A particle in a floor plan of ten rectangles

· · · A · ·
· B C D E ·
F G · · H I
· J · · · ·

The columns are 2, 1, 2, 1, 2 and 2 wide, and the rows, from the top, 2, 1, 3 and 2 high. Bound the lowest eigenvalue λ of the continuum −∇² in the lettered region, with ψ = 0 on its walls. Which shared edges matter most to the lower bound?

Bounds are rounded outwards (lower ones down, upper ones up). Gaps and losses come from the printed bounds.

Enlarging the region lowers λ, so the enclosing 10×8 box gives λ ≥ π²(1/100 + 1/64) ≥ 0.2529. Rounding it into a disc of the same area 31 also lowers it (Faber–Krahn), so λ ≥ 2.4048²π/31 ≥ 0.5860. Along a wall-to-wall chord of length ℓ, the kinetic energy is at least π²/ℓ² per unit probability. Summed over the axis-parallel chords through a point, 1/ℓ² is 1/36 + 1/36 = 1/18 in B; 1/36 + 1/16 = 13/144 in E; 1/16 + 1/16 = 1/8 in H; 1/36 + 1/9 = 5/36 in D and G; 1/16 + 1/9 = 25/144 in I; 1/9 + 1/9 = 2/9 in F; and no less in A, C and J. So λ ≥ π²/18 ≥ 0.5483.

The inscribed 4×3 rectangle HI gives λ ≤ 25π²/144 ≤ 1.714. A better trial state mixes the normalized ground states of two rectangles, each extended by zero: u₁ on HI (4×3, level 1.714) and u₂ on EH (2×4, level 3.085). Where they overlap, (∫uᵢuⱼ, ∫∇uᵢ·∇uⱼ) is (0.534, 0.660) for u₁u₂. These are rounded to the safe side, and ψ = 5u₁ + u₂ has ∫ψ² ≥ 31.34 and ∫|∇ψ|² ≤ 52.535, so λ ≤ 1.677.

Hersch's method gives each shared edge its own number p, and adds p∫ψ² over that edge to the energy on one side and −p∫ψ² on the other, which changes nothing in total. Each rectangle then separates into intervals with these Robin coefficients at their ends (∞ at walls), and λ is at least the lowest rectangle's level. The table gives each interval's two coefficients and its ground state, with rounded constants and coordinates measured within the rectangle, and adds up the exact levels, each rounded down.

rectangle | x ends: ground state | y ends: ground state | level ≥
A | (∞, ∞): sin(πx) | (−2.89, ∞): sinh(2.89(2−y)) | 9.869 − 8.352 = 1.517
B | (∞, −1.8): sinh(1.68x) | (1.17, ∞): sin(2.08(1−y)) | −2.819 + 4.337 = 1.518
C | (1.8, −2.89): cosh(2.89x + 0.73) | (∞, ∞): sin(πy) | −8.353 + 9.869 = 1.516
D | (2.89, −2.12): sinh(2.11x + 0.93) | (∞, 2.89): sin(2.44y) | −4.454 + 5.955 = 1.501
E | (2.12, ∞): sin(1.30(2−x)) | (−1.06, ∞): sinh(0.427(1−y)) | 1.680 − 0.183 = 1.497
F | (∞, −0.2): sin(0.632x) | (∞, ∞): sin(πy/3) | 0.399 + 1.096 = 1.495
G | (0.2, ∞): sin(1.69(1−x)) | (2.89, −1.17): sinh(1.17y + 0.43) | 2.851 − 1.367 = 1.484
H | (∞, 0.2): sin(0.895x) | (∞, 1.06): sin(0.826y) | 0.801 + 0.683 = 1.484
I | (−0.2, ∞): sin(0.632(2−x)) | (∞, ∞): sin(πy/3) | 0.399 + 1.096 = 1.495
J | (∞, ∞): sin(πx) | (∞, −2.89): sinh(2.89y) | 9.869 − 8.352 = 1.517

Hence λ ≥ 1.484, set by G and H. Subdividing tightens this. Each row below uses the optimal p on its grid for the lower bound, and Rayleigh–Ritz with piecewise biquadratic functions for the upper one. Graded parts grow as 1:3:5:… from both ends.

parts per side | numbers p | functions | lower | upper | gap/upper | time
1 | 9 | 19 | 1.489 | 1.611 | 7.6% | 5 ms
2 equal | 58 | 117 | 1.526 | 1.590 | 4.0% | 10 ms
4 equal | 276 | 553 | 1.551 | 1.581 | 1.9% | 30 ms
8 equal | 1192 | 2385 | 1.564 | 1.578 | 0.89% | 0.1 s
8 graded | 1192 | 2385 | 1.5704 | 1.5765 | 0.39% | 0.1 s
16 graded | 4944 | 9889 | 1.5744 | 1.5762 | 0.11% | 0.5 s

The certificate's 1.484 closes 91% of the gap between Faber–Krahn's 0.5860 and the upper bound 1.5762.

The undivided rectangles give 1.489 with optimal p. Here one edge at a time is held at p = 0, a plain Neumann cut, and the others are re-optimized.

edge | size of its best p | λ ≥ | loss
E–H | 1.06 | 1.235 | 0.254
H–I | 0.21 | 1.312 | 0.177
D–E | 2.12 | 1.437 | 0.052
A–D | 2.89 | 1.477 | 0.012
C–D or G–J | 2.89 | 1.489 | <0.001
B–C | 1.81 | 1.489 | <0.001
B–G | 1.17 | 1.489 | <0.001
F–G | 0.21 | 1.489 | <0.001

The largest p, 2.89 at C–D (tied with two others), isn't the most needed: its two rectangles hold <0.1% of the best trial state, and those of E–H hold 58%.